14 strictly correlated electrons in a Gaussian dot with a Gaussian core

In the continuous plane, 14 electrons have a density ρ that is the sum of a part ∝ exp(−r²), holding 1.5, and a part ∝ exp(−r²/9), holding 12.5. Pairs at distance d repel with w = 1/√(d² + 1). V is the least mean repulsion of any plan, a joint distribution of the 14 positions with density ρ.

Bounds on V are rounded outwards (lower ones down, upper ones up), and percentages come from the printed numbers.

A first bound uses only ∫r²ρ = 1.5·1 + 12.5·9 = 114. As Σ_{i<j} d² = 14Σ|r_i|² − |Σr_i|², the mean d² of the 91 pairs is at most (2/13)·114 ≈ 17.5, and since w is falling and convex in d², V is at least 91 times w at that d²: V ≥ 21.1.

Upper bounds. The mean number N(r) within r is 1, 2, … at r = 0.620, 0.926, 1.20, 1.47, 1.74, 2.01, 2.29, 2.57, 2.87, 3.20, 3.58, 4.06, 4.77. Cut ρ into 2800 thin annuli of equal weight, deal them into 200 equally likely configurations, optimize each one's angles and rotate it at random. Placing electrons at N(r) = t, 1 + t, 2 + t, … for 0 < t < 1 gives V ≤ 28.0557, the zigzag t, 2 − t, 2 + t, 4 − t, 4 + t, … gives 28.0303, and annealing the deal gives 28.0192 (12 s).

Lower bounds. Suppose w ≥ g = u(r) + u(r′) + Σ_{l≤L} K_l(r, r′) cos lθ at all radii and mutual angles θ, where each kernel K_l is positive semidefinite. Summed over all pairs and self-pairs, its term is a sum of squared multipole moments, which average at least those of ρ (zero for l > 0). So V ≥ 13∫ρu + ½∬ρρK₀ − ½Σ∫ρK_l(r, r). A semidefinite program finds g in 20 radial splines, and interval arithmetic checks it everywhere, lowering it slightly where needed. Gaps to the best plan are relative to its repulsion:
L | unknowns | V ≥ | gap | time | g at r = r′ = 2.3
0 | 210 | 21.1004 | 25% | 4 s | 0.212
1 | 420 | 25.9328 | 7.4% | 7 s | 0.292 + 0.112 cos θ
2 | 630 | 27.3580 | 2.4% | 8 s | 0.333 + 0.167 cos θ + 0.047 cos 2θ
3 | 840 | 27.8230 | 0.70% | 11 s | 0.355 + 0.198 cos θ + 0.071 cos 2θ + 0.020 cos 3θ
4 | 1050 | 27.9649 | 0.19% | 14 s | 0.367 + 0.217 cos θ + 0.084 cos 2θ + 0.031 cos 3θ + 0.009 cos 4θ
6 | 1470 | 28.0039 | 0.055% | 17 s | 0.375 + 0.230 cos θ + 0.095 cos 2θ + 0.040 cos 3θ + 0.015 cos 4θ + 0.004 cos 5θ + 0.001 cos 6θ
8 | 1890 | 28.0043 | 0.053% | 24 s | 0.375 + 0.229 cos θ + 0.095 cos 2θ + 0.039 cos 3θ + 0.015 cos 4θ + 0.004 cos 5θ + 0.001 cos 6θ
Terms of g under 0.0005 in size are left out.

So 28.0043 ≤ V ≤ 28.0192. What follows is uncertified.

The bound's derivative approximates the Kantorovich potential v = δV/δρ; a trap −v would balance the repulsion. The last three columns are averages over the best plan, for an electron at r and for the count within r:
r | N(r) | ρ | v − v(6.1) | outward force | distance to nearest neighbour | count's variance
0.27 | 0.21 | 0.88 | 3.69 | 0.21 | 1.2 | 0.2
0.47 | 0.60 | 0.81 | 3.63 | 0.38 | 1.0 | 0.2
0.93 | 2.01 | 0.60 | 3.39 | 0.64 | 1.2 | 0.4
1.3 | 3.36 | 0.45 | 3.13 | 0.78 | 1.4 | 0.3
1.7 | 4.85 | 0.35 | 2.80 | 0.85 | 1.4 | 0.7
2.1 | 6.32 | 0.28 | 2.45 | 0.87 | 1.6 | 0.5
2.5 | 7.76 | 0.22 | 2.10 | 0.86 | 1.8 | 0.6
2.9 | 9.09 | 0.17 | 1.76 | 0.83 | 1.9 | 0.4
3.4 | 10.54 | 0.12 | 1.37 | 0.74 | 2.2 | 0.2
4 | 11.89 | 0.075 | 0.966 | 0.62 | 2.5 | 0.7
5.2 | 13.38 | 0.022 | 0.341 | 0.43 | 3.2 | 0.2
6.1 | 13.80 | 0.0071 | 0 | 0.33 | 3.9 | 0.2

How closely the rounded series for g follow w at r = r′ = 2.3 (rounded and not yet lowered, they can slightly exceed it):
θ | w | L = 1 | L = 2 | L = 4 | L = 8
15° | 0.857 | 0.400 | 0.535 | 0.676 | 0.715
30° | 0.643 | 0.389 | 0.501 | 0.592 | 0.609
45° | 0.494 | 0.371 | 0.451 | 0.490 | 0.492
60° | 0.399 | 0.348 | 0.393 | 0.398 | 0.399
75° | 0.336 | 0.321 | 0.336 | 0.333 | 0.336
90° | 0.294 | 0.292 | 0.286 | 0.292 | 0.294
105° | 0.264 | 0.263 | 0.249 | 0.265 | 0.265
120° | 0.243 | 0.236 | 0.226 | 0.243 | 0.244
150° | 0.220 | 0.195 | 0.212 | 0.217 | 0.219
180° | 0.212 | 0.180 | 0.213 | 0.212 | 0.214

Each program's dual is a relaxed pair distribution. In any plan 14 + 2⟨Σ_{i<j} cos lθ⟩ is a mean square, but these distributions need to keep it nonnegative only for l ≤ L:
l | L = 1 | L = 2 | L = 4 | L = 8 | plan
1 | 0.1 | 0.3 | 0.1 | 0.1 | 0.02
2 | −160 | 0.3 | 1.6 | 1.7 | 1.8
3 | 51 | −144 | 0.3 | 1.1 | 0.6
4 | 172 | 66 | 8 | 5 | 7
5 | −43 | 25 | −76 | 12 | 9
6 | −119 | 133 | 87 | 2.2 | 6